A two-dimensional donor in a disc with a magnetic field: local-energy bounds

In effective atomic units, H = ½(−i∇ + A)² − 1/r acts in the 2D continuum region r < 1.5, with ψ = 0 at r = 1.5. The vector potential A_φ = 2r describes a uniform field B = 4. States go as e^(imφ). Bound E, the lowest level with m = 0, from both sides. Levels are counted within that sector.

Bounds are rounded outwards (lower ones down, upper ones up). Gaps and shortfalls come from the printed numbers.

Here ½(m/r + A_φ)² = 2r². The term 2r² is at least 0. Removing the wall at r = 1.5 lowers every level, to the Coulomb level n = 1/2, so E ≥ −1²/(2·0.5²) = −2.000.

Put r = 1.5x and write the radial function as f(x). On 0 < x < 1,
  Hf = [−4x f″ − 4f′ − (12 − 81x³)f]/(18x).
The boundary condition is f(1) = 0. If f > 0 inside, E lies between the extremes of the local energy e = Hf/f (Barta). For e to stay finite, f needs f′(0) = −3f(0) (the cusp) and f″(1) = −f′(1).

For f = a₀ + a₁x + a₂x² + a₃x³ that means 3a₀ + a₁ = 0, a₀ + a₁ + a₂ + a₃ = 0 and a₁ + 4a₂ + 9a₃ = 0, so f = 1 − 3x + 3x² − x³ = (1 − x)(1 − 2x + x²). It has a multiple zero at an end, and gives no two-sided bound.

Degree 4 allows:
  f = (1 − x)(16 − 32x + 23x² − 5x³) = 16 − 48x + 55x² − 28x³ + 5x⁴,
  f′ = −48 + 110x − 84x² + 20x³,
  f″ = 110 − 168x + 60x²,
  18x·Hf = −304x + 348x² + 1312x³ − 3948x⁴ + 4455x⁵ − 2268x⁶ + 405x⁷,
  e = (−304 + 44x + 1356x² − 2592x³ + 1863x⁴ − 405x⁵)/(288 − 576x + 414x² − 90x³).
Expand both polynomials in x^j(1 − x)^(5 − j):
j | numerator | denominator | ratio
0 | −304 | 288 | −1.06
1 | −1476 | 864 | −1.71
2 | −1508 | 990 | −1.52
3 | −1300 | 576 | −2.26
4 | −597 | 198 | −3.02
5 | −38 | 36 | −1.06
The denominators are positive, so f has no other zero and e is a weighted mean of the ratios. Rows 4 and 0, rounded outwards, prove −3.02 ≤ E ≤ −1.05. Subdivision sharpens that to −2.14 ≤ E ≤ −1.05, with e least near x = 0.77.

Degree 7 does better:
  f = (1 − x)(27 − 54x + 51x² − 41x³ + 39x⁴ − 25x⁵ + 7x⁶) = 27 − 81x + 105x² − 92x³ + 80x⁴ − 64x⁵ + 32x⁶ − 7x⁷,
  f′ = −81 + 210x − 276x² + 320x³ − 320x⁴ + 192x⁵ − 49x⁶,
  f″ = 210 − 552x + 960x² − 1280x³ + 960x⁴ − 294x⁵,
  18x·Hf = −708x + 2052x² − 1829x³ − 1121x⁴ + 4665x⁵ − 6464x⁶ + 6564x⁷ − 5184x⁸ + 2592x⁹ − 567x¹⁰,
  e = (−708 + 1344x − 485x² − 1606x³ + 3059x⁴ − 3405x⁵ + 3159x⁶ − 2025x⁷ + 567x⁸)/(486 − 972x + 918x² − 738x³ + 702x⁴ − 450x⁵ + 126x⁶).
Expand both polynomials in x^j(1 − x)^(8 − j):
j | numerator | denominator | ratio
0 | −708 | 486 | −1.457
1 | −4320 | 2916 | −1.481
2 | −10901 | 7722 | −1.412
3 | −15940 | 11574 | −1.377
4 | −14766 | 10782 | −1.370
5 | −9537 | 6534 | −1.460
6 | −3637 | 2574 | −1.413
7 | −882 | 612 | −1.441
8 | −100 | 72 | −1.389
Rows 1 and 4, rounded outwards, prove −1.482 ≤ E ≤ −1.369. Subdivision sharpens that to −1.461 ≤ E ≤ −1.388, with e least near x = 0.06.

The next level in the sector is Δ ≈ 6.75 higher. Polynomials fitted to flatten e about a numerical solution's energy, checked exactly, give:
degree | lower | upper | gap/Δ | seconds
5 | −1.50 | −1.32 | 0.027 | 0.009
7 | −1.443 | −1.429 | 0.0021 | 0.01
9 | −1.43705 | −1.43636 | 1.0e-4 | 0.01
11 | −1.4367155 | −1.4367086 | 1.0e-6 | 0.02
14 | −1.43671211 | −1.43671196 | 2.2e-8 | 0.03

At E ≈ −1.437 the eigenfunction's series begins 1 − 3x + 3.87x² − 3.44x³ + 3.47x⁴ − 3.74x⁵, and f/27 begins 1 − 3x + 3.89x² − 3.41x³ + 2.96x⁴ − 2.37x⁵. The printed f of degree 7 has ⟨r⟩ ≈ 0.3880, against 0.3869 for the eigenfunction (both uncertified). Its bounds are 0.011 Δ apart, while its mean energy is only 6.3e-6 Δ above E (from unrounded values). The comparison bound falls short of the best upper bound by 0.083 Δ (free atom).

The sector's lowest level of H + gr² is concave in g, with slope ⟨r²⟩. Local-energy bounds put it above −1.41614 at g = 0.1, above −1.45748 at g = −0.1 and below −1.43671 at g = 0. The two chords give 0.2057 ≤ ⟨r²⟩ ≤ 0.2077.